Exactly solvable pieces for the spin-1 Heisenberg model on the triangle-decorated CdSO₄ net, J = (1, 1, 1, 1)

Spins 1 sit on the infinite CdSO₄ net with an extra site joined to both ends of every bond. Its 3D cell has six sites (A1, A2, B1, B2, C1, C2), and A1(1,0,0) is A1 shifted by (1,0,0) cells. Each cell's twelve bonds form four symmetry classes:
class 1, J₁ = 1: A1–A1(1,0,0), A2–A2(0,1,0) (original bonds, making chains)
class 2, J₂ = 1: A1–B1, A1–B1(−1,0,0), A2–B2, A2–B2(0,1,0) (making chains)
class 3, J₃ = 1: A1–A2, A1–A2(0,0,−1) (original bonds, making chains)
class 4, J₄ = 1: A1–C1, A1–C2, A2–C1, A2–C2(0,0,1) (making chains)
H = Σ J Sᵢ·Sⱼ counts each bond once, with ħ = 1. Bound the ground-state energy per site, e.

Decimal bounds are rounded outwards (lower ones down, upper ones up). Gaps and percentages come from the printed numbers.

Let cₖ be the mean of ⟨S·S⟩ over class k. The classes have 1/3, 2/3, 1/3 and 2/3 bonds per site, so e = (1/3)c₁ + (2/3)c₂ + (1/3)c₃ + (2/3)c₄. An operator inequality on a small piece, averaged over its symmetry copies, constrains c₁, c₂, c₃ and c₄ in any state. Minimizing e under such constraints gives a lower bound. A piece's sites are numbered as listed, and a sum of spins shares its letter with its quantum number.

Single bonds allow −2 ≤ c₁, c₂, c₃, c₄ ≤ 1, so e ≥ −4, with the optimum c = (−2, −2, −2, −2).

Stars.
(a) On the six-arm star {A1, A2, B1, C1, C2, A2(0,0,−1), B1(−1,0,0)}, K = S₂+…+S₇ and T = S₁+K give S₁·K = (1/2)T(T+1) − (1/2)K(K+1) − 1, with minimum −7 at (K, T) = (6, 5) (next −6 at (5, 4), then −5 at (4, 3)). Its bonds 1–3, 1–7 (class 2), 1–2, 1–6 (class 3) and 1–4, 1–5 (class 4) give 2c₂ + 2c₃ + 2c₄ ≥ −7, which the last optimum's −12 violates.
(b) The six-arm star {A1, B1, C1, C2, A1(1,0,0), A1(−1,0,0), B1(−1,0,0)} has the levels of (a). Its bonds 1–5, 1–6 (class 1), 1–2, 1–7 (class 2) and 1–3, 1–4 (class 4) give 2c₁ + 2c₂ + 2c₄ ≥ −7, which the last optimum's −12 violates.
By (a) and (b), e = (1/6)(2c₂ + 2c₃ + 2c₄) + (1/6)(2c₁ + 2c₂ + 2c₄) ≥ −7/6 − 7/6 = −7/3, now at c = (−1, −1, −1, −3/2).

Simplices.
(c) On the triangle {A1, B1, A1(1,0,0)}, T = S₁+S₂+S₃ gives S₁·S₂ + S₁·S₃ + S₂·S₃ = (1/2)T(T+1) − 3, with minimum −3 at T = 0 (next −2 at 1, then 0 at 2). Its bonds 1–3 (class 1) and 1–2, 2–3 (class 2) give c₁ + 2c₂ ≥ −3, which the last optimum's −3 just meets.
(d) The triangle {A1, A2, C1} has the levels of (c). Its bonds 1–2 (class 3) and 1–3, 2–3 (class 4) give c₃ + 2c₄ ≥ −3, which the last optimum's −4 violates.
By (c) and (d), e = (1/3)(c₁ + 2c₂) + (1/3)(c₃ + 2c₄) ≥ −1 − 1 = −2, now at c = (−1, −1, 0, −3/2).

Pieces with weighted inner bonds.
(e) On the four-triangle windmill {A1, A2, C1, B1, A1(1,0,0), C2, A2(0,0,−1), A1(−1,0,0), B1(−1,0,0)}, K = S₂+S₃, L = S₄+S₅, M = S₆+S₇, N = S₈+S₉, P = K+L+M+N and T = S₁+P give S₁·P + S₈·S₉ + S₆·S₇ + S₄·S₅ + S₂·S₃ = (1/2)T(T+1) − (1/2)P(P+1) + (1/2)N(N+1) + (1/2)M(M+1) + (1/2)L(L+1) + (1/2)K(K+1) − 9, with minimum −9 at (K, L, M, N, P, T) = (0, 0, 0, 1, 1, 0), (0, 0, 1, 1, 2, 1), (0, 1, 1, 1, 3, 2) and (1, 1, 1, 1, 4, 3) (next −8), up to swapping like groups of sites. Its two class-1, four class-2, two class-3 and four class-4 bonds give 2c₁ + 4c₂ + 2c₃ + 4c₄ ≥ −9, which the last optimum's −12 violates.
By (e), e = (1/6)(2c₁ + 4c₂ + 2c₃ + 4c₄) ≥ −3/2, now at c = (−1/2, −1, 0, −1).

Trial states give upper bounds.
Point the spins in a plane, with A1 at 0°, A2 at 120°, B1 at 120°, B2 at 0°, C1 at 240°, C2 at 240°, and turn them by 240°, 240° and 0° per cell along the three axes. Then c₁ = cos 120°, c₂ = cos 120°, c₃ = cos 120° and c₄ = cos 120°, so e ≤ −1.
Put B1, B2, C1 and C2 down and A1 and A2 up in every cell. Then 0 of 2, 4 of 4, 0 of 2 and 4 of 4 bonds are antiparallel, so c = (1, −1, 1, −1) and e ≤ −2/3 < −0.6666.
On each antiparallel bond, with i up and j down, now apply exp(−2iθ SˣᵢSʸⱼ), and write s = sin θ, u = cos θ. These gates commute, and a partner of spin S shortens a site's mean spin by u^(2S). Summing 2S over a site's partners gives m = 8 (A1, A2) and 4 (B1, B2, C1, C2). With g = uᵐ⁻¹, a gated bond's ⟨S·S⟩ is multiplied by gᵢgⱼ + s(gᵢ + gⱼ), and any other's by u^(2S) for each partner that its ends don't share:
  c₁ = u¹²
  c₂ = −u¹⁰ − su³ − su⁷
  c₃ = u¹²
  c₄ = −u¹⁰ − su³ − su⁷
At s = 0.29, c ≈ (0.59032, −1.11196, 0.59032, −1.11196) and e ≤ −1.0890.
Or isolate the two-arm stars {A1, B1, C2} and {A2, B2, C1}, repeated in every cell. Rotation-averaged ground states make all other bonds vanish. On {A1, B1, C2}, K = S₂+S₃ and T = S₁+K give S₁·K = (1/2)T(T+1) − (1/2)K(K+1) − 1, with minimum −3 at (K, T) = (2, 1). So e ≤ (−2 × 3)/6 = −1.

Each row keeps the pieces above it, except in the last column. Gaps run from the exact fractions above to the −1.0890 of the gated state, relative to its magnitude.
pieces added | inequalities kept for these pieces (the strongest for each left side) | e ≥ | gap | e ≥ from these and single bonds
single bonds | 8 | −4.0000 | 267% | −4.0000
stars | 39 | −2.3334 | 114% | −2.3334
simplices | 2 | −2.0000 | 84% | −2.0000
pieces with weighted inner bonds | 101 | −1.5000 | 38% | −1.5000
Of the inequalities kept in all rows together, 137 aren't printed above, as no bound in the table needs them.

So −1.5000 ≤ e ≤ −1.0890. With e ≤ −1.0890, the inequalities above force c₂ ≤ 0.867; c₄ ≤ 0.867.

Varying J₂ alone also uses:
  c₁ + 4c₂ ≥ −5, from weights 2 (1–2, 1–3) and 1 (2–3) on the triangle {B1, A1, A1(1,0,0)}
  2c₂ + 2c₃ + 4c₄ ≥ −7, from weights 1 (1–2, 1–3, 1–4, 1–5, 1–6, 1–7, 4–5, 6–7) on the 7-site piece {A1, B1, B1(−1,0,0), A2, C1, C2, A2(0,0,−1)}
  2c₁ + 2c₃ + 4c₄ ≥ −7, from weights 1 (1–2, 1–3, 1–4, 1–5, 1–6, 1–7, 4–5, 6–7) on the 7-site piece {A1, A1(1,0,0), A1(−1,0,0), A2, C1, C2, A2(0,0,−1)}
  4c₁ + 6c₂ + 4c₃ + 8c₄ ≥ −16, from weights 2 (1–2, 1–3, 1–4, 1–5, 1–6, 1–7, 1–8, 1–9, 6–7, 8–9) and 1 (2–3, 4–5) on the four-triangle windmill {A1, B1, A1(1,0,0), A1(−1,0,0), B1(−1,0,0), A2, C1, C2, A2(0,0,−1)}
The bound is then a broken line:
J₂ | optimal c | e ≥
0 to 3/4 | (−3/2, −1/3, 0, −1) | −7/6 − (2/9)J₂
3/4 to 1 | (−1/2, −1, 0, −1) | −5/6 − (2/3)J₂
1 to 2 | (1/3, −4/3, −1/6, −1) | −11/18 − (8/9)J₂